Charge transfer with six strictly correlated electrons on 9 sites of a simple cubic lattice

A finite lattice model has six electrons, at most two per site. The sites are A (0,0,0), B (1,0,0), C (0,0,1), D (1,0,1), E (3,1,0), F (4,1,0), G (3,0,1), H (3,1,1), J (4,1,1). The Coulomb pair energy 100/r is rounded to w = 100, 71, 58, 50, 45, 41, 33, 32, 30, 24, 24 at squared distances r² = 1, 2, 3, 4, 5, 6, 9, 10, 11, 17, 18. A pair on one site has w = 150. For 0 ≤ x ≤ 1 the mean occupations are ρ = A 1 − x, B x, C 1.6 − x, D 0.6, E 0.6, F 1.6 − x, G x, H x, J 0.6. A plan is a mixture of configurations (lists of occupied sites) with these means, and V(x) is the least mean repulsion of any plan.

The pair energies are
    A   B   C   D   E   F   G   H   J
A 150 100 100  71  32  24  32  30  24
B     150  71 100  45  32  45  41  30
C         150 100  30  24  33  32  24
D             150  41  30  50  45  32
E                 150 100  71 100  71
F                     150  58  71 100
G                         150 100  71
H                             150 100
J                                 150

Lower bounds. For a potential u on the sites, let c be the least of repulsion minus summed u over the 1554 configurations. Averaging over a plan gives V(x) ≥ c + Σ u_i ρ_i(x), a line of slope u_B + u_G + u_H − u_A − u_C − u_F. Each u below is optimal at the stated x, and a configuration that attains c is in brackets.
1. At x = 0, u = (94, 63, 171, 117, 76, 130, 0, 22, 53) has c = 975 − 813 = 162 (ACCDFF) and Σuρ = 723.2 − 310x, so V ≥ 885.2 − 310x.
2. At x = 1, u = (0, 74, 3, 79, 100, 65, 81, 129, 76) has c = 829 − 428 = 401 (ABDFGH) and Σuρ = 261.8 + 216x, so V ≥ 662.8 + 216x.
3. Lines 1 and 2 cross at x ≈ 0.42, where u = (0, 25, 47, 55, 62, 58, 32, 66, 39) has c = 796 − 254 = 542 (ACDEFG) and Σuρ = 261.6 + 18x, so V ≥ 803.6 + 18x.
4. Lines 1 and 3 cross at x ≈ 0.25, where u = (29, 0, 78, 26, 53, 70, 17, 37, 31) has c = 841 − 325 = 516 (ACCEFG) and Σuρ = 331.8 − 123x, so V ≥ 847.8 − 123x.
5. Lines 2 and 3 cross at x ≈ 0.71, where u = (0, 32, 5, 39, 60, 30, 39, 87, 39) has c = 793 − 193 = 600 (ABCFGH) and Σuρ = 138.8 + 123x, so V ≥ 738.8 + 123x.
6. Lines 3 and 4 cross at x ≈ 0.31, where u = (0, 11, 49, 37, 64, 60, 28, 64, 37) has c = 830 − 274 = 556 (ACDEFH) and Σuρ = 257.2 − 6x, so V ≥ 813.2 − 6x.
7. Lines 3 and 5 cross at x ≈ 0.62, where u = (0, 31, 5, 38, 60, 30, 30, 79, 31) has c = 793 − 175 = 618 (ABCFGH) and Σuρ = 133.4 + 105x, so V ≥ 751.4 + 105x.
8. Lines 2 and 5 cross at x ≈ 0.82, where u = (0, 69, 3, 74, 95, 65, 74, 122, 74) has c = 829 − 404 = 425 (ABDFGH) and Σuρ = 254.6 + 197x, so V ≥ 679.6 + 197x.
9. Lines 4 and 6 cross at x ≈ 0.30, where u = (24, 0, 73, 26, 53, 65, 17, 37, 26) has c = 841 − 305 = 536 (ACCEFG) and Σuρ = 307.8 − 108x, so V ≥ 843.8 − 108x.
10. Lines 2 and 8 cross at x ≈ 0.88, where u = (0, 71, 3, 76, 97, 65, 78, 126, 76) has c = 829 − 416 = 413 (ABDFGH) and Σuρ = 258.2 + 207x, so V ≥ 671.2 + 207x.

Upper bounds. At both ends, and wherever the highest line changes, a plan attains it:
x = 0: 0.4 ACCEFJ + 0.2 ACCDFF + 0.2 ACDEFF + 0.2 ACDFFJ costs 0.4·857 + 0.2·975 + 0.2·880 + 0.2·857 = 885.2.
Lines 1 and 4, x = 37.4/187 = 0.2: 0.6 ACDEFJ + 0.2 ACCFFG + 0.2 BCCFFH costs 0.6·803 + 0.2·858 + 0.2·849 = 823.2.
Lines 4 and 9, x = 4/15: 7/15 ACDEFJ + 2/15 ACDFFH + 2/15 BCCFFH + 1/15 ACCEFG + 1/15 ACEFGJ + 1/15 BCCFFG + 1/15 BCCFGJ costs (7/15)·803 + (2/15)·826 + (2/15)·849 + (1/15)·841 + (1/15)·794 + (1/15)·829 + (1/15)·790 = 815.
Lines 9 and 6, x = 30.6/102 = 0.3: 0.4 ACDEFJ + 0.2 ACDFFH + 0.1 ACEFGJ + 0.1 BCCEFG + 0.1 BCCFFH + 0.1 BCCFGJ costs 0.4·803 + 0.2·826 + 0.1·794 + 0.1·817 + 0.1·849 + 0.1·790 = 811.4.
Lines 6 and 3, x = 9.6/24 = 0.4: 0.2 ACDEFH + 0.2 ACDEFJ + 0.2 ACDFFH + 0.2 BCCFGJ + 0.2 BCEFGJ costs 0.2·830 + 0.2·803 + 0.2·826 + 0.2·790 + 0.2·805 = 810.8.
Lines 3 and 7, x = 52.2/87 = 0.6: 0.4 BCEFGJ + 0.2 ACDEFH + 0.2 ACDFGH + 0.2 BCDFHJ costs 0.4·805 + 0.2·830 + 0.2·800 + 0.2·832 = 814.4.
Lines 7 and 5, x = 12.6/18 = 0.7: 0.3 BCDFHJ + 0.2 BCEFGH + 0.2 BCEFGJ + 0.1 ACDEGJ + 0.1 ACDFGH + 0.1 ADEFGH costs 0.3·832 + 0.2·853 + 0.2·805 + 0.1·782 + 0.1·800 + 0.1·855 = 824.9.
Lines 5 and 8, x = 59.2/74 = 0.8: 0.2 ADEFGH + 0.2 BCDEGJ + 0.2 BCDFHJ + 0.2 BCEFGH + 0.2 BCFGHJ costs 0.2·855 + 0.2·814 + 0.2·832 + 0.2·853 + 0.2·832 = 837.2.
Lines 8 and 10, x = 8.4/10 = 0.84: 0.28 BCFGHJ + 0.16 ADEFGH + 0.16 BCDEHJ + 0.12 BCDFGH + 0.12 BCEFGH + 0.08 BCDEGJ + 0.08 BDEFGJ costs 0.28·832 + 0.16·855 + 0.16·862 + 0.12·832 + 0.12·853 + 0.08·814 + 0.08·876 = 845.08.
Lines 10 and 2, x = 8.4/9 = 14/15: 4/15 BCEGHJ + 0.2 BCDFGH + 0.2 BDFGHJ + 2/15 BCEFGH + 1/15 ADEFGH + 1/15 BCDEHJ + 1/15 BDEFGJ costs (4/15)·864 + 0.2·832 + 0.2·905 + (2/15)·853 + (1/15)·855 + (1/15)·862 + (1/15)·876 = 864.4.
x = 1: 0.4 BCEGHJ + 0.2 BCDFGH + 0.2 BDEFGH + 0.2 BDFGHJ costs 0.4·864 + 0.2·832 + 0.2·929 + 0.2·905 = 878.8.
Mixing neighbouring plans attains it in between, so V is exact throughout. Its greatest sag below its end-to-end chord is 71.88, and relative to that the largest gap was 79% with 2 lines, 14% with 3 or 4, 2.9% with 5, 2.1% with 6, 1.8% with 7 and 0.62% with 8 or 9.

At a kink two potentials are optimal, so their difference stops a combination of counts n from fluctuating:
x | slope | in every optimal plan
0.2 | −310 → −123 | 110n(G) + 108n(H) + 71n(J) + 70n(E) + 33n(F) + 30n(B) + 28n(A) + 2n(D) = 204, and also n(CD) = 2
4/15 | −123 → −108 | n(ACFJ) = 4
0.3 | −108 → −6 | 16n(H) − 16n(F) − 35n(AC) = −86, and also n(AC) = 2
0.4 | −6 → 18 | 10n(D) + 8n(B) + 3n(G) + 2n(HJ) + n(A) = 13, and also n(BD) = 1
0.6 | 18 → 105 | 15n(H) + 8n(B) + 2n(A) − 6n(J) − 15n(D) − 26n(F) − 40n(C) = −64, and also n(C) = 1
0.7 | 105 → 123 | 9n(G) + 8n(HJ) + n(BD) = 18, and also n(BDG) = 2
0.8 | 123 → 197 | 2n(B) − 35n(A) − 37n(C) = −35, and also n(AC) = 1
0.84 | 197 → 207 | n(GH) − n(ACF) = 0
14/15 | 207 → 216 | n(ACFJ) = 2
For any bias b between −310 and −123, V(x) − bx is least at x = 0.2.